18 + 2 unequal charges on the sphere S² with the Coulomb repulsion 1/r

20 classical particles lie on the unit sphere in ℝ³: 18 of kind A with charge q = 1 and 2 of kind B with charge q = 2. A pair at chord distance r has the energy qq′ times 1/r. Enclose the lowest total energy E₀.

Bounds are rounded outwards (lower ones down, upper ones up). Unless stated otherwise, gaps come from the printed bounds, and shares of the gap are rounded so that they add up.

With t = x·y = 1 − r²/2, two unit charges have f(t) = 1/(2 − 2t)^(1/2). The zonal polynomials of S² are P₁ = t, P₂ = (3t² − 1)/2, P₃ = (5t³ − 3t)/2, P₄ = (35t⁴ − 30t² + 3)/8, … By the addition theorem, Σ_ij z_i z_j P_k(t_ij) ≥ 0 for any weights z.

First take z = q. Then any h = Σ c_k P_k ≤ f with c₁, c₂, … ≥ 0 gives E₀ ≥ [484c₀ − 26h(1)]/2, as Σq = 22 and Σq² = 26. That is the Delsarte–Yudin problem for M = 242/13 ≈ 18.615 equal particles. If their low multipoles vanished, a particle's partners would have Σ t^j = M⟨t^j⟩ − 1, with the uniform average ⟨t^j⟩, that is −1, 5.2051, −1, 2.7231, −1, 1.6593, … The best h of degree m touches f at the nodes t of their Gauss or Radau rule, with weights w, and proves 13 Σ w f. The table uses the unrounded t and w.
m | t (w) | f(t) | lower bound
1 | −0.057 (17.62) | 0.6879 | 157.5
2 | −1 (4.36), 0.253 (13.26) | 0.5000, 0.8182 | 169.3
3 | −0.609 (8.62), 0.472 (9) | 0.5574, 0.9734 | 176.30
4 | −1 (1.87), −0.354 (8.72), 0.564 (7.02) | 0.5000, 0.6076, 1.071 | 178.84
5 | −0.806 (4.47), −0.125 (7.44), 0.619 (5.71) | 0.5262, 0.6666, 1.145 | 180.022
6 | −1 (0.84), −0.681 (4.78), −0.042 (6.65), 0.633 (5.34) | 0.5000, 0.5454, 0.6928, 1.167 | 180.242

A single h touches f at the same t for all pairs, whatever their charges. Instead give pairs of the kinds a and b their own h_ab = c_ab + Σ G_k[a, b] P_k ≤ f. If the matrices G_k are positive semidefinite, each multipole term T_k = ½ Σ_ij q_i q_j G_k[a_i, a_j] P_k(t_ij) is nonnegative, and E is a constant plus Σ_pairs qq′(f − h_ab) + Σ T_k. A certificate of degree 4, checked in interval arithmetic, is
h_AA = 0.84816 + 0.5833 P₁ + 0.3544 P₂ + 0.1862 P₃ + 0.0668 P₄
h_AB = 0.83815 + 0.5447 P₁ + 0.3046 P₂ + 0.1388 P₃ + 0.0407 P₄
h_BB = 0.8255 + 0.5087 P₁ + 0.2618 P₂ + 0.1035 P₃ + 0.0248 P₄
The G_k pass an exact positivity test, with determinants 2.7×10⁻⁵, 7.6×10⁻⁷, 6.3×10⁻⁶, 1.5×10⁻⁷. The constant is qq′c_ab for each pair, less ½q² Σ_k G_k[a, a] for each particle:
E₀ ≥ 153 × 0.84816 + 72 × 0.83815 + 4 × 0.8255 − 9 × 1.1907 − 4 × 0.8988 = 179.10578.

Semidefinite programs give the best certificates. The middle columns are the dual optimum's nearest shell with at least 0.05 partners, as t (partners), and are uncertified.
degree | A around A | A around B | B around B | lower bound | seconds
1 | −0.039 (17) | −0.089 (18) | −0.141 (1) | 157.5 | 0.05
2 | 0.277 (12.87) | 0.206 (13.16) | 0.129 (1) | 169.4 | 0.07
4 | 0.599 (6.69) | 0.487 (7.58) | 0.358 (0.43) | 179.11 | 0.1
5 | 0.662 (5.23) | 0.522 (7.11) | 0.359 (0.07) | 180.421 | 0.1
7 | 0.68 (4.67) | 0.565 (6.18) | −0.313 (0.75) | 180.820 | 0.2
12 | 0.681 (4.63) | 0.566 (6.15) | −0.325 (0.96) | 180.831 | 0.4
20 | 0.681 (4.62) | 0.566 (6.15) | −0.331 (0.97) | 180.832 | 0.7

The best of 800 numerical descents (point group C2v) has its nearest pairs in these ranges (up to four in a row).
pairs | t (partners) | energy of all such pairs
A around A | 0.73 to 0.66 (4.11), 0.56 (0.44), 0.46 (0.22), 0.39 (0.22) | 124.25529
A around B | 0.57 to 0.56 (5), −0.01 (2), −0.08 (2), −0.15 (2) | 53.04764
B around B | 0.4 (1) | 3.65810
So 180.832 ≤ E₀ ≤ 180.962. Relative to the correlation energy (the 48.04 saved over random positions), the gap is 1.5% with a single h of degree 6, and with matrices 49% at degree 1, 24% at 2, 3.9% at 4, 1.1% at 5, 0.30% at 7, 0.27% at 12 and 0.27% at 20.

From unrounded values, the last gap comes from f − h on AA pairs (36%), T₇ (19%), T₆ (16%), f − h on AB pairs (9%) and other terms, each no larger (20% in all). In the degree-20 certificate, the top eigenvectors of G₁, G₂, …, times the charges, weight a B 1.81, 1.61, 1.36, 1.03, 0.6, −0.02 times as much as an A, against the charge ratio 2.